Young-diagram inequalities for an SU(4) branched chain with five sites and one pendant site per cell

For each n ∈ ℤ, the sites aₙ, bₙ, cₙ, dₙ and fₙ have four states (colours), P swaps two sites, and

H = Σₙ [P(aₙ, bₙ) + P(aₙ, cₙ) + P(fₙ, aₙ₊₁) + P(bₙ, dₙ) + P(cₙ, fₙ)].

Bound the ground-state energy per cell, e, in exact rationals.

Bounds and percentage ranges are rounded outwards (lower ends down, upper ends up). The gap and percentages come from the printed bounds.

Averaged over n, let x = ⟨P(aₙ, bₙ)⟩, y = ⟨P(aₙ, cₙ) + P(fₙ, aₙ₊₁)⟩/2, z = ⟨P(bₙ, dₙ)⟩ and u = ⟨P(cₙ, fₙ)⟩, so that e = x + 2y + z + u. A block here is two groups of sites, with one coupling inside each and one between them. The sum P(A) of all swaps in a group equals Σ(column − row) over the boxes of its Young diagram, which has at most four rows and is written by row lengths. The swaps across are P(A; B) = P(A ∪ B) − P(A) − P(B), and α⊗β → γ gives the diagrams of A, B and A ∪ B. A block's lowest level, averaged over its images under the lattice's symmetries, is a linear inequality on the means, and a linear program combines these.

Single bonds give x ≥ −1, y ≥ −1, z ≥ −1 and u ≥ −1, so e ≥ −1 − 2 − 1 − 1 = −5. Such blocks of three, four, five or six gain nothing in x, y, z and u alone.

Bring in the uncoupled p = ⟨P(aₙ, fₙ) + P(cₙ, aₙ₊₁)⟩/2, which must cancel in the end:
- P(c₁, f₁, b₂, c₂; a₂) is least for [211]⊗[1] → [2111], at −5 + 2 = −3, so x + 2y + p ≥ −3.
- 2P(c₁, a₂; f₁) − P(c₁, a₂) is least for [11]⊗[1] → [111], at 2(−3 + 1) − (−1) = −3, tied with [2]⊗[1] → [21], so 2y + 2u − p ≥ −3.
Then e = (1/2)x + (1/2)(x + 2y + p) + (1/2)(2y + 2u − p) + z ≥ −1/2 − 3/2 − 3/2 − 1 = −9/2 = −4.5. An optimal point is x = −1, y = −3/4, z = −1, u = −1, p = −1/2.

Bring in the uncoupled q = ⟨P(aₙ, dₙ)⟩, which must cancel in the end:
- P(f₁, b₂, c₂, d₂, f₂; a₂) is least for [221]⊗[1] → [2211], at −5 + 2 = −3, tied with [311]⊗[1] → [3111], so x + 2y + p + q ≥ −3.
- 2P(a₁, d₁; b₁) − P(a₁, d₁) is least for [11]⊗[1] → [111], at 2(−3 + 1) − (−1) = −3, tied with [2]⊗[1] → [21], so 2x + 2z − q ≥ −3.
Then e = (1/4)(x + 2y + p) + (1/4)(x + 2y + p + q) + (1/4)(2x + 2z − q) + (1/2)(2y + 2u − p) + (1/2)z ≥ −3/4 − 3/4 − 3/4 − 3/2 − 1/2 = −17/4 = −4.25. An optimal point is x = −1/2, y = −7/8, z = −1, u = −1, p = −3/4, q = 0.

All two-group blocks of up to six among seven consecutive sites (ordered a₁, b₁, c₁, d₁, f₁, a₂, …), with 22 unknowns, give e ≥ −4.2109 from 11 inequalities, a separate certificate that is not printed. The uncoupled p and q were picked with hindsight, by trying subsets of the means in this program's certificate.

From above, take products of antisymmetrized blocks. A swap is −1 inside one, and between blocks its mean is the chance of equal colours. Periods of 1 and 2 cells were searched.
- Single sites, repeated every cell: give colour 1 to a₁, d₁, colour 2 to b₁, c₁ and colour 3 to f₁. Then x = 0, y = 0, z = 0 and u = 0, so e ≤ 0.
- Pairs, repeated every two cells: antisymmetrize a₁c₁ in colours {1, 2}, b₁d₁ in colours {3, 4}, f₁a₂ in colours {3, 4}, b₂d₂ in colours {1, 2} and c₂f₂ in colours {1, 2}. Then x = 0, y = (−2×1 + 1/2 + 0)/4 = −3/8, z = −1 and u = (0 − 1)/2 = −1/2, so e ≤ −9/4 = −2.25.
- Up to four sites, repeated every two cells: antisymmetrize a₁b₁c₁d₁ in a singlet, f₁a₂b₂d₂ in a singlet and c₂f₂ in colours {1, 2}. Then x = −1, y = (−2×1 + 2×1/4)/4 = −3/8, z = −1 and u = (1/4 − 1)/2 = −3/8, so e ≤ −25/8 = −3.125.

Numerically, weighted clusters of 8 sites certify e ≥ −3.888 (0.2 s for the best cluster tried), and a matrix-product state of bond dimension 32 certifies e ≤ −3.748 (2 s). The gap between the rational bounds −4.2109 (from all two-group blocks) and −25/8 is 1.09, about 22% of the best upper bound's depth below the infinite-temperature energy of 1.25. By the numerical bounds, the rational lower bound's own error is 29 to 43% of that gap.

The matrix-product state has x = −0.7674, y = −0.6308, z = −0.9251, u = −0.7940, p = −0.0731 and q = −0.4383 (uncertified). Its excess over −17/4, which includes its own error, is the sum of each inequality's slack times its multiplier:

inequality | slack | multiplier | product
x + 2y + p ≥ −3 | 0.8979 | 1/4 | 0.2245
x + 2y + p + q ≥ −3 | 0.4596 | 1/4 | 0.1149
2x + 2z − q ≥ −3 | 0.0533 | 1/4 | 0.0133
2y + 2u − p ≥ −3 | 0.2235 | 1/2 | 0.1118
z ≥ −1 | 0.0749 | 1/2 | 0.0375

These products, from the rounded means, add up to 0.5020.